Temple and Schur bounds for Cu₅ as a fan of 3 triangles

All 5 sites are Cu²⁺ (s = 1/2). H = Σ J Sᵢ·Sⱼ over 7 bonds (model values, cm⁻¹):
J = 24 on 2–5
J = 20 on 3–5, 4–5
J = 15 on 1–5
J = −10 on 1–2, 2–3, 3–4
Bound E(S), the lowest energy of total spin S, and find the ground state's spin.

Bounds are rounded outwards (lower ones down, upper ones up), and the squared elements w and the terms of Schur's sum are rounded up. Errors and differences come from the printed numbers.

With S(…) summing spins, H is H₀ = −10 S₃·S₄ − 10 S(1,3,4)·S₂ + 20 S(1,2,3,4)·S₅ plus V = −5 S₁·S₅ + 10 S₂·S₄ + 4 S₂·S₅. If S(3,4), S(1,3,4) and S(1,2,3,4) have spins a, b and c, H₀ has Kambe's levels ε = −5 a(a+1) + 5 b(b+1) − 15 c(c+1) + 10 S(S+1) + 3.75. Piece by piece,
  4 S₂·S(4,5) ≥ −4×(1/2)×(1 + 1) = −4
  −5 S₁·S₅ ≥ −5×(1/2)×(1/2) = −1.25
  6 S₂·S₄ ≥ −6×(1/2)×(1/2 + 1) = −4.5
Pairs in several pieces get their full J: 6 + 4 = 10 on 2–4. So V ≥ −4 − 1.25 − 4.5 = −9.75.

By Weyl, a sector's nth level is at least its nth ε − 9.75; ρ is this bound for n = 2. Its first Kambe state has ⟨H⟩ = η ≥ E, where each bond of V adds J × projection factors × the dot product of the groups it joins. V's squared elements w to other states follow from 6j symbols, and only nonzero ones are listed. Temple gives E ≥ η − Σw/(ρ − η) if η < ρ. The Schur complement gives E ≥ L if L < ρ and Σ w/(ε − 9.75 − L) ≤ η − L.

S = 3/2, 4 multiplets: (a, b, c) = (1, 3/2, 2) at ε = −40, (1, 1/2, 1) at 5, (0, 1/2, 1) at 15, (1, 3/2, 1) at 20.
  η = −40 − 5×(1/4)×(−3/2) + 10×(1/3)×(3/4) + 4×(1/4)×(−3/2) = −37.125, and ρ = −4.75.
  To (1, 1/2, 1) at 5: w = 5²×5/24 < 5.2084
  To (1, 3/2, 1) at 20: w = (−5 − 3×4)²×5/192 < 7.5261
  Temple: E ≥ −37.125 − 12.7345/32.375 ≥ −37.519.
  Schur: L = −37.443 works, as 5.2084/32.693 + 7.5261/47.693 ≤ 0.15932 + 0.15781 = 0.31713 ≤ 0.318.

S = 1/2, 5 multiplets: (a, b, c) = (1, 1/2, 1) at ε = −25, (0, 1/2, 1) at −15, (1, 3/2, 1) at −10, (1, 1/2, 0) at 5, …
  η = −25 − 5×(−1/6)×(−1) + 10×(2/3)×(1/4) + 4×(1/2)×(−1) = −157/6, between −26.16667 and −26.16666, and ρ = −24.75.
  To (0, 1/2, 1) at −15: w = 10²×1/48 < 2.0834
  To (1, 3/2, 1) at −10: w = (−5 + 10)²×1/18 < 1.3889
  To (1, 1/2, 0) at 5: w = (−5 + 3×4)²×1/48 < 1.0209
  Temple: E ≥ −26.16667 − 4.4932/1.41666 ≥ −29.339.
  Schur: L = −27.236 works, as 2.0834/2.486 + 1.3889/7.486 + 1.0209/22.486 ≤ 0.83806 + 0.18554 + 0.04541 = 1.06901 ≤ 1.06933.

Diagonalization certifies −37.3709 ≤ E(3/2) ≤ −37.3708. Errors from that upper end, relative to η − E ≈ −37.125 + 37.3708 = 0.2458, with Schur and Ritz keeping the lowest Kambe states exactly:
  Weyl: ≥ −49.75 (5036%)
  Temple: ≥ −37.519 (60%)
  1 state: ≥ −37.443 (29%), ≤ −37.125 (100%)
  2 states: ≥ −37.382 (4.6%), ≤ −37.239 (54%)
  3 states: ≥ −37.383 (5.0%), ≤ −37.240 (53%)
Schur's bound holds at every size, but need not rise with it.
Second-order perturbation theory, −37.125 − 5.2084/45 − 7.5261/60 ≈ −37.3662, is too high by 1.9% of η − E.

For other spins Weyl gives E(5/2) ≥ 0.25 from (1, 3/2, 2). So S = 3/2 is lowest, by between −27.236 + 37.3708 = 10.1348 and −26.16666 + 37.3709 = 11.20424 cm⁻¹.